Weighted cluster bounds for the extended Hubbard model on the Laves graph at n = 1

Spin-½ electrons move on an infinite three-dimensional lattice with sites A, B, C and D in each cell. Each cell's bonds, with the far end's cell offset in brackets, are A–B, A–C, A–D, B–C(1,0,0), C–D(0,1,0), D–B(0,0,1). Each site has three bonds.

  H = Σ_bonds [−t T_ij + V q_i q_j] + Σ_sites (U/2) q_i²,

with T_ij = Σ_σ (c†_iσ c_jσ + h.c.) and q_i = n_i − 1. Here t = 1, V = 1 and U = 12. There is n = 1 electron per site, and e is the ground-state energy per site. How well do clusters of 2 to 8 sites bound e from below?

Bounds are rounded outwards (lower ones down, upper ones up). Unless stated otherwise, gaps and percentages come from the printed numbers.

Single bonds. Sharing each site's terms equally among its bonds writes H as a sum of two-site operators h.
  6 per cell: h = −T_12 + q_1 q_2 + 2(q_1² + q_2²). Its covalent and even ionic singlets form [[0, −2], [−2, 3]]. With N = 0 to 4 electrons the lowest levels are 5, 1, −1, 1 and 5.
The minima add, so e ≥ 6 × (−1)/4 = −1.5000.

Upper bounds come from trial states. Uncorrelated sites, filled at random so as to minimize just the on-site terms, have energy 0. A Hartree–Fock state in a doubled cell (local spins up to 0.48, hardly any net spin) gives e ≤ −0.2661. Separate rods holding 5/6 of the bonds, in matrix-product states of bond dimension 120, give e ≤ −0.2745. A gap is the distance from a lower bound to −0.2745, relative to the energy 0.2745 gained over the uncorrelated sites.

Anderson's clusters. Averaging a ground state over the lattice's symmetries keeps its energy and gives equivalent terms equal means. All sites are equivalent. So if a cluster operator h has the same total coefficient, for each type of term, as one cell of H, then 4e = ⟨h⟩, which is at least the lowest level λ of h over all sectors of particle number and Sᶻ. Particle–hole symmetry makes a chemical potential unnecessary. A cluster's means refer to the lowest state of h, or to a mixture if there are several. The table gives the lower bound on e when each total is shared equally, and when the shares are optimized. Sites are named by position, so B100 is site B of cell (1,0,0).
row | sites | shape | bonds | largest sector | equal weights | optimized | gap | seconds
(a) | A000 B000 C000 | path | 2 | 9 | −0.8683 | −0.7026 | 156% | <0.1
(b) | A000 B000 C000 D000 | star | 3 | 36 | −0.6862 | −0.4538 | 65% | <0.1
(c) | A000 B000 C000 D000 B001 | tree | 4 | 100 | −0.6983 | −0.4379 | 60% | 0.2
(d) | B000 A100 B100 C100 D100 D110 | tree | 5 | 400 | −0.6393 | −0.4022 | 47% | 0.3
(e) | A000 B000 C000 D000 B001 D010 C100 | tree | 6 | 1225 | −0.6633 | −0.4168 | 52% | 1
(f) | A000 B000 A100 C100 A110 D110 B111 | tree | 6 | 1225 | −0.6446 | −0.3931 | 43% | 2
(g) | A000 B000 A100 C100 A110 D110 A111 B111 | tree | 7 | 4900 | −0.6546 | −0.3901 | 42% | 9
(h) | B010 C100 A110 B110 C110 D110 B111 D120 | tree | 7 | 4900 | −0.6051 | −0.3753 | 37% | 4
With equal weights (c), (e), (f) and (g) each lose to some smaller cluster. Optimized, (b) with 4 sites beats every equal-weight row.

Number the sites as listed, from 1. Row (a) has bonds 12 13. Its optimized weights round to
  h = −6(T_12 + T_13)/2 + 20.81 q_1² + 3.19(q_2² + q_3²)/2 + 6(q_1 q_2 + q_1 q_3)/2.
With 0, 1, 2, … electrons the lowest levels are about 30.00, 2.41, −1.73, −2.810, −1.73, 2.41, 30.00. The proved minimum gives e ≥ −2.8103/4 ≥ −0.7026.

Row (c) has bonds 12 13 14 45. Its optimized weights round to
  h = −3.47(T_12 + T_13)/2 − 2.21 T_14 − 0.32 T_45 + 19.4 q_1² + 1.63(q_2² + q_3²)/2 + 3.03 q_4² − 0.06 q_5² + 5.54(q_1 q_2 + q_1 q_3)/2 + 0.84 q_1 q_4 − 0.38 q_4 q_5.
The levels are about 30.00, 3.74, 0.001, −1.11, −1.754, −1.751, −1.754, −1.11, 0.001, 3.74, 30.00. The proved minimum gives e ≥ −1.7540/4 = −0.4385. A separate certificate, not shown, has less rounded coefficients, and its own minimum over all particle numbers gives −0.4379.

Row (d) has bonds 14 23 24 25 46. Its optimized weights round to
  h = −3.65(T_14 + T_23 + T_25 + T_46)/4 − 2.35 T_24 + 1.43(q_1² + q_3² + q_5² + q_6²)/4 + 22.57(q_2² + q_4²)/2 + 7.36(q_1 q_4 + q_2 q_3 + q_2 q_5 + q_4 q_6)/4 − 1.36 q_2 q_4.
The levels are about 30.00, 13.92, 0.28, −0.42, −1.09, −1.34, −1.608, −1.34, −1.09, −0.42, 0.28, 13.92, 30.00. The proved minimum gives e ≥ −1.6085/4 ≥ −0.4022.

Row (h) has bonds 15 26 34 35 36 58 67. In its certificate, h is the sum over rows of the coefficient times the average of the operators.
operators | equal share | mean at equal shares (uncertified) | optimized coefficient, rounded
T_ij, total −6:
  T_15, T_26, T_58, T_67 | 4/7 | 0.79 | −1.44
  T_34 | 1/7 | 0.98 | −1.06
  T_35, T_36 | 2/7 | 0.49 | −3.5
q_i², total 24:
  q_1², q_2², q_7², q_8² | 1/2 | 0.06 | 0.54
  q_3² | 1/8 | 0.14 | 10.24
  q_4² | 1/8 | 0.08 | 0.34
  q_5², q_6² | 1/4 | 0.15 | 12.88
q_i q_j, total 6:
  q_1 q_5, q_2 q_6, q_5 q_8, q_6 q_7 | 4/7 | −0.06 | 9.9
  q_3 q_4 | 1/7 | −0.07 | −1.06
  q_3 q_5, q_3 q_6 | 2/7 | −0.03 | −2.84
The levels are about 30.00, 18.73, 8.10, −0.38, −0.90, −1.28, −1.500, −1.497, −1.502, −1.497, −1.500, −1.28, −0.90, −0.38, 8.10, 18.73, 30.00. The proved minimum gives e ≥ −1.5017/4 ≥ −0.3755. A separate certificate with less rounded coefficients gives −0.3753. Equal weights let ⟨T_34⟩ exceed ⟨T_35⟩ by 0.49, and the optimum brings both to about 0.51.

Reweighting (h) gains 0.2298, or 70% of its gap at equal weights. By the unrounded bounds of separate runs, reweighting only q_i² gives 58% of that gain, only T_ij gives 7% and only q_i q_j gives 3%. Reweighting all but q_i² gives 9%, all but T_ij gives 87% and all but q_i q_j gives 99%.

The gap 0.1008 of (h) splits among the terms of H by the difference of their uncertified means:
term | coefficient per site | mean in the bound | in the best trial state | part of the gap
T_ij | −1.5 | 0.50893 | 0.35008 | 0.2383
q_i² | 6 | 0.07020 | 0.04541 | −0.1487
q_i q_j | 1.5 | −0.02204 | −0.01460 | 0.0112

Result: −0.3753 ≤ e ≤ −0.2745, a gap of 37%. The lower bound comes from the separate certificate for row (h). The best mean-field energy found, −0.2661, is too high by 0.0084 to 0.1092.